Three qubits, and two modes with transverse and quadrature coupling

With Pauli matrices X, Y, Z and untruncated oscillators a and b, in units of a's quantum,
H = 0.25(Z₁ + Z₂ + Z₃) + a†a + 0.5b†b + 0.6(X₁ + X₂ + X₃)(a + a†) + [0.6i(Y₁ − Y₃)b† + h.c.].
Bound the ground energy E from below, by sums of squares and by constraints on the ground state's moments.

Bounds are rounded outwards (lower ones down, upper ones up). Gaps and percentages come from the printed numbers, unless stated otherwise.

H is real and commutes with Z₁Z₂Z₃(−1)^(a†a + b†b) and the relabelling (3 → 1, 1 → 3, b → −b). A Ritz state with up to 24 quanta gives E ≤ −3.82284, which is S ≈ 3.07 below the uncoupled level at −0.750. Dropping the squares A†A with A = 0.6(X₁ + X₂ + X₃) + a and 0.5A†A with A = 1.2i(Y₁ − Y₃) + b leaves −2.52 + 0.25(Z₁ + Z₂ + Z₃) − 0.72(X₁X₂ + X₁X₃ + X₂X₃) + 1.44Y₁Y₃, so E ≥ −5.5054, a gap of 0.55 S.

Any other squares A†A may be dropped too, if what remains acts on the qubits alone. Letting A combine a, a†, b, b† and qubit operators of the same symmetry gives −4.2797, closing 73% of that gap. Further terms in A, the best pair first, with the runners-up in brackets:
Z₁Z₃a and Z₁Z₃a†: −4.2219, 76% closed (in their place, the pair with Y₁Y₃b would reach about −4.2290 and that with Y₁Y₃a −4.2475).
(Z₁a − Z₃a) and (Z₁a† − Z₃a†): −4.0101, 89% closed (in their place, the pair with Y₁Y₃b would reach about −4.1732 and that with (Z₁Z₂a − Z₂Z₃a) −4.1854).
Y₁Y₃b and Y₁Y₃b†: −3.9081, 95% closed (in their place, the pair with X₁X₃b would reach about −3.9537 and that with Z₁Z₃b −3.9819).
(i(X₁Y₃a − Y₁X₃a)) and (i(X₁Y₃a† − Y₁X₃a†)): −3.8813, 97% closed (in their place, the pair with Z₂a would reach about −3.8823 and that with Z₁Z₂Z₃a −3.8823).
(Z₁Z₂a − Z₂Z₃a) and (Z₁Z₂a† − Z₂Z₃a†): −3.8629, 98% closed (in their place, the pair with (i(X₁Z₂Y₃a − Y₁Z₂X₃a)) would reach about −3.8629 and that with Z₂a −3.8701).

Pruned and rounded, such a certificate is H = R + Σ Qᵢⱼvᵢ†vⱼ, with Q positive semidefinite and given by its lower triangle:
v = (X₁ + X₃, X₂, i(Y₁Z₃ + Z₁Y₃), a, Z₁Z₃a),
Q = [0.202; 0.178, 0.57; 0.128, −0.053, 0.151; 0.303, 0.6, 0.059, 0.727; 0.114, 0, 0.114, 0.09, 0.093].
v = (i(Y₁ − Y₃), i(X₁X₂Y₃ − Y₁X₂X₃), b, b†, Z₁a − Z₃a, Z₁a† − Z₃a†, Y₁Y₃b, Y₁Y₃b†),
Q = [0.734; 0.16, 0.077; 0.3, 0.066, 0.125; −0.017, 0.066, −0.007, 0.125; 0.178, 0.04, 0.073, −0.002, 0.045; 0.005, −0.04, 0.002, −0.073, 0, 0.045; −0.3, −0.066, −0.123, 0.007, −0.073, −0.002, 0.125; −0.017, 0.066, −0.007, 0.123, −0.002, −0.073, 0.007, 0.125].
Expanding reproduces H's terms with oscillators, for example:
X₁a: 0.303 + 0.114 + 0.178 + 0.005 = 0.6
X₂a: 0.6
iY₁b: −0.3 − 0.017 − 0.3 + 0.017 = −0.6
a†a: 0.727 + 0.093 + 2·0.045 + 2·0.045 = 1
b†b: 0.125 + 0.125 + 0.125 + 0.125 = 0.5
iY₁Z₃a: −0.114 − 0.059 + 0.178 − 0.005 = 0
Z₁X₂b: −0.066 + 0.066 = 0
X₁X₂X₃a: −2·0.04 + 2·0.04 = 0
Y₁X₂Y₃a: −2·0.04 + 2·0.04 = 0
iX₁X₂Y₃b: −0.066 + 0.066 = 0
What remains is R = −3.238 + 0.25(Z₁ + Z₂ + Z₃) − 0.036(X₁X₂ + X₂X₃) − 0.706X₁X₃ + 0.71Y₁Y₃ + 0.756Z₁Z₃, whose lowest eigenvalue gives E ≥ −4.25. This short version closes 75% of the first gap.

Allowing every A that is linear in the oscillators is the same as minimizing ⟨H⟩ over moments of degree 2 with all ⟨A†A⟩ ≥ 0, and gives −3.8472. An eigenstate also has ⟨[H, O]⟩ = 0, which that optimum violates. Of the most violated cases, these four gain most, with shares from unrounded bounds:
[H, iX₁X₂Y₃b] = −0.6X₁X₂ + 0.6iZ₁X₂Y₃ + 0.5(X₁X₂X₃b − X₁Y₂Y₃b − Y₁X₂Y₃b) − 0.5iX₁X₂Y₃b − 1.2(X₁X₂Z₃ab + X₁X₂Z₃a†b) − 1.2i(Z₁X₂Y₃b² − Z₁X₂Y₃b†b) has the mean 0.26. Imposed alone, it closes 28% of what is left.
[H, Z₁X₂b] = −0.6X₁X₂ + 0.6iZ₁X₂Y₃ − 0.5Z₁X₂b + 0.5iZ₁Y₂b − 1.2i(Y₁X₂ab + Y₁X₂a†b) + 1.2(X₁X₂b² − X₁X₂b†b) has the mean −0.26. Imposed alone, it closes 4.8% of what is left.
[H, X₁a] = −0.6 − 0.6(X₁X₂ + X₁X₃) − X₁a + 0.5iY₁a − 1.2(Z₁ab − Z₁b†a) has the mean 0.051. Imposed alone, it closes 4.6% of what is left.
[H, iY₁Z₃b] = 0.6Z₃ + 0.6iY₁X₃ + 0.5X₁Z₃b − 0.5iY₁Z₃b + 1.2(Y₁Y₃ab + Y₁Y₃a†b − Z₁Z₃ab − Z₁Z₃a†b) − 1.2i(Y₁X₃b² − Y₁X₃b†b) has the mean 0.033. Imposed alone, it closes 3.3% of what is left.
A ground state has ⟨O†[H, O]⟩ ≥ 0 as well, since O cannot lower its energy. The cases that limit the fourth moments are
O = a²: ⟨1.2(X₁a†²a + X₂a†²a + X₃a†²a) + 2a†²a²⟩ ≤ 0.
O = ab: ⟨0.6i(Y₁a†b†a − Y₃a†b†a) + 0.6(X₁a†b†b + X₂a†b†b + X₃a†b†b) + 1.5a†b†ab⟩ ≤ 0.
O = b²: ⟨1.2i(Y₁b†²b − Y₃b†²b) + b†²b²⟩ ≤ 0.

In the table O runs over the products whose commutator fits the degree, and ⟨Oᵢ†[H, Oⱼ]⟩ is a positive matrix.
constraints | moments | lower bound | gap/S | time
degree 2: squares | 137 | −3.8472 | 0.0079 | 60 ms
and [H, O] | 137 | −3.8323 | 0.0031 | 60 ms
and O†[H, O] | 137 | −3.8323 | 0.0031 | 0.2 s
degree 4: squares alone | 595 | −3.8472 | 0.0079 | 2 s
and O†[H, O] for O = a², ab, b² | 595 | −3.8331 | 0.0033 | 1 s
and [H, O] | 595 | −3.8283 | 0.0018 | 1 s
and O†[H, O] | 595 | −3.82306 | 7.2e-5 | 20 s
Squares of degree 4 alone gain nothing, as their quartic terms cannot cancel. The solver's residuals are bounded with the ground state's ‖aᵏψ‖ ≤ 1.8ᵏ and ‖bᵏψ‖ ≤ 2.4ᵏ, which follow from taking those powers for O. Maximizing ⟨H⟩ under the last row's constraints gives E ≤ −3.798 with no trial state.

With ⟨H⟩ held below the Ritz bound, the sixth row encloses these moments of the equal mixture of ground states:
moment | first row's optimum (uncertified) | proved
⟨Z₁⟩ | −0.092 | [−0.095, −0.089]
⟨Z₂⟩ | −0.337 | [−0.36, −0.29]
⟨X₁a⟩ | −0.672 | [−0.71, −0.60]
⟨X₂a⟩ | −1.112 | [−1.13, −1.05]
⟨iY₁b⟩ | 1.703 | [1.63, 1.79]
⟨a²⟩ | 1.473 | [1.36, 1.52]
⟨a†a⟩ | 1.342 | [1.21, 1.38]
⟨b†b⟩ | 3.947 | [3.74, 4.22]